Weighted cluster bounds for the infinite-U Hubbard model on the triangular lattice at n = 1/2

Spin-½ electrons move on an infinite two-dimensional lattice, and the operators c are projected so that no site is doubly occupied. The bond vectors, in the lattice basis, are (1,0), (0,1), (1,1). Each site has six bonds.

  H = −Σ_bonds t T_ij,

with T_ij = Σ_σ (c†_iσ c_jσ + h.c.) and n_i = n_i↑ + n_i↓. Here t = −1. There are n = 1/2 electrons per site, and e is the ground-state energy per site. How well do clusters of 2 to 10 sites bound e from below?

Bounds are rounded outwards (lower ones down, upper ones up), and a tiny safety margin can shift even round values. Unless stated otherwise, gaps and percentages come from the printed numbers.

Single bonds. First write H as a sum of two-site operators h.
  3 per cell: h = T_12. With N = 0 to 2 electrons the lowest levels are 0, −1 and 0.
A bond holds N = 1 on average, and that level lies on the levels' lower convex hull, so e ≥ 3 × [−1] = −3.0000.

Upper bounds come from trial states. Uncorrelated sites, filled at random, have energy 0. A Fermi sea with one fixed spin direction on each site (a net spin of 0.25 per site) gives e ≤ −0.9882. Separate strips holding 5/6 of the bonds, in matrix-product states of bond dimension 50, give e ≤ −0.8449. A gap is the distance from a lower bound to −0.9882, relative to the energy 0.9882 gained over the uncorrelated sites.

Anderson's clusters. Averaging a ground state over the lattice's symmetries keeps its energy and gives equivalent terms equal means. So if a cluster operator h has the same total coefficient, for each type of term, as one cell of H − μ Σ n_i, then e − 0.5μ = ⟨h⟩, which is at least the lowest level λ of h over all sectors of particle number and Sᶻ. Each bound has its own best μ, and a cluster's means refer to a mixture of the lowest states of h with the right density. The table gives the lower bound on e when each total is shared equally, and when the shares are optimized. Sites are named by position, so 10 is the site at (1,0).
row | sites | shape | bonds | largest sector | equal weights | optimized | gap | seconds
(a) | 00 01 11 | triangle | 3 | 6 | −1.5001 | −1.5001 | 52% | <0.1
(b) | 00 01 10 11 | two triangles | 5 | 12 | −1.5370 | −1.3950 | 41% | <0.1
(c) | 00 01 02 11 12 | three triangles | 7 | 30 | −1.4238 | −1.3417 | 36% | <0.1
(d) | 00 01 02 11 12 22 | four triangles | 9 | 90 | −1.4908 | −1.3417 | 36% | <0.1
(e) | 00 01 10 11 12 21 | four triangles | 9 | 90 | −1.4451 | −1.3417 | 36% | 0.1
(f) | 00 01 10 11 12 21 22 | six triangles | 12 | 210 | −1.3215 | −1.2292 | 24% | 0.2
(g) | 00 01 02 10 11 12 21 22 | seven triangles | 14 | 560 | −1.3097 | −1.2022 | 22% | 0.7
(h) | 00 01 02 10 11 12 21 22 23 | eight triangles | 16 | 1680 | −1.2789 | −1.1847 | 20% | 2
(i) | 00 01 02 10 11 12 13 21 22 23 | ten triangles | 19 | 4200 | −1.2678 | −1.1693 | 18% | 4
With equal weights (b), (d) and (e) each lose to some smaller cluster. Optimized, (f) with 7 sites beats every equal-weight row.

Number the sites as listed, from 1. Row (b) has bonds 12 13 14 24 34. Its optimized weights, at μ = −1.3, round to
  h = 2.19(T_12 + T_13 + T_24 + T_34)/4 + 0.81 T_14 + 1.3(n_1 + n_4)/2.
With 0, 1, 2, … electrons the lowest levels are about 0.00, −0.59, −0.746, −0.746, 1.30. The proved minimum gives e ≥ −0.7461 − 1.3 × 0.5 = −1.3961. A separate certificate, not shown, has less rounded coefficients, and its own minimum over all particle numbers gives −1.3950.

Row (c) has bonds 12 14 23 24 25 35 45. Its optimized weights, at μ = −1.18, round to
  h = 0.6(T_12 + T_23)/2 + 0.6(T_14 + T_35)/2 + 1.2(T_24 + T_25)/2 + 0.6 T_45 − 0.01(n_1 + n_3)/2 + 0.59 n_2 + 0.6(n_4 + n_5)/2.
The levels are about 0.00, −0.49, −0.750, −0.754, −0.57, 1.18. The proved minimum gives e ≥ −0.7537 − 1.18 × 0.5 = −1.3437. A separate certificate with less rounded coefficients gives −1.3417.

Row (d) has bonds 12 14 23 24 25 35 45 46 56. Its optimized weights, at μ = −0.53, round to
  h = 1.2(T_12 + T_14 + T_23 + T_35 + T_46 + T_56)/6 + 1.8(T_24 + T_25 + T_45)/3 − 0.33(n_1 + n_3 + n_6)/3 + 0.86(n_2 + n_4 + n_5)/3.
The levels are about 0.00, −0.44, −0.87, −1.077, −1.075, −1.051, 0.53. The proved minimum gives e ≥ −1.0767 − 0.53 × 0.5 = −1.3417.

Row (h) has bonds 12 14 15 23 25 26 36 45 47 56 57 58 68 69 78 89. In its certificate, at μ = −1.25, h is the sum over rows of the coefficient times the average of the operators.
operators | equal share | mean at equal shares (uncertified) | optimized coefficient, rounded
T_ij, total 3:
  T_12, T_78 | 1/8 | −0.46 | 0.32
  T_14, T_47 | 1/8 | −0.50 | 0.2
  T_15, T_57 | 1/8 | −0.42 | 0.4
  T_23, T_89 | 1/8 | −0.49 | 0.24
  T_25, T_58 | 1/8 | −0.39 | 0.57
  T_26, T_68 | 1/8 | −0.42 | 0.42
  T_36, T_69 | 1/8 | −0.50 | 0.23
  T_45 | 1/16 | −0.27 | 0.22
  T_56 | 1/16 | −0.20 | 0.4
n_i, total 1.25:
  n_1, n_7 | 2/9 | 0.44 | 0.13
  n_2, n_8 | 2/9 | 0.57 | 0.37
  n_3, n_9 | 2/9 | 0.37 | 0.04
  n_4 | 1/9 | 0.49 | 0.07
  n_5 | 1/9 | 0.63 | 0.39
  n_6 | 1/9 | 0.62 | 0.25
The levels are about 0.00, −0.28, −0.46, −0.553, −0.562, −0.558, −0.520, −0.24, 0.10, 1.25. The proved minimum gives e ≥ −0.5617 − 1.25 × 0.5 = −1.1867. A separate certificate with less rounded coefficients gives −1.1847. Equal weights let ⟨T_56⟩ exceed ⟨T_36⟩ by 0.30, and the optimum brings both to about −0.39.

Reweighting (h) gains 0.0942, or 32% of its gap at equal weights. By the unrounded bounds of separate runs, reweighting only T_ij gives 61% of that gain and only n_i gives 36%.

Result: −1.1693 ≤ e ≤ −0.9882, a gap of 18%. The lower bound comes from row (i), by a separate certificate that is not shown.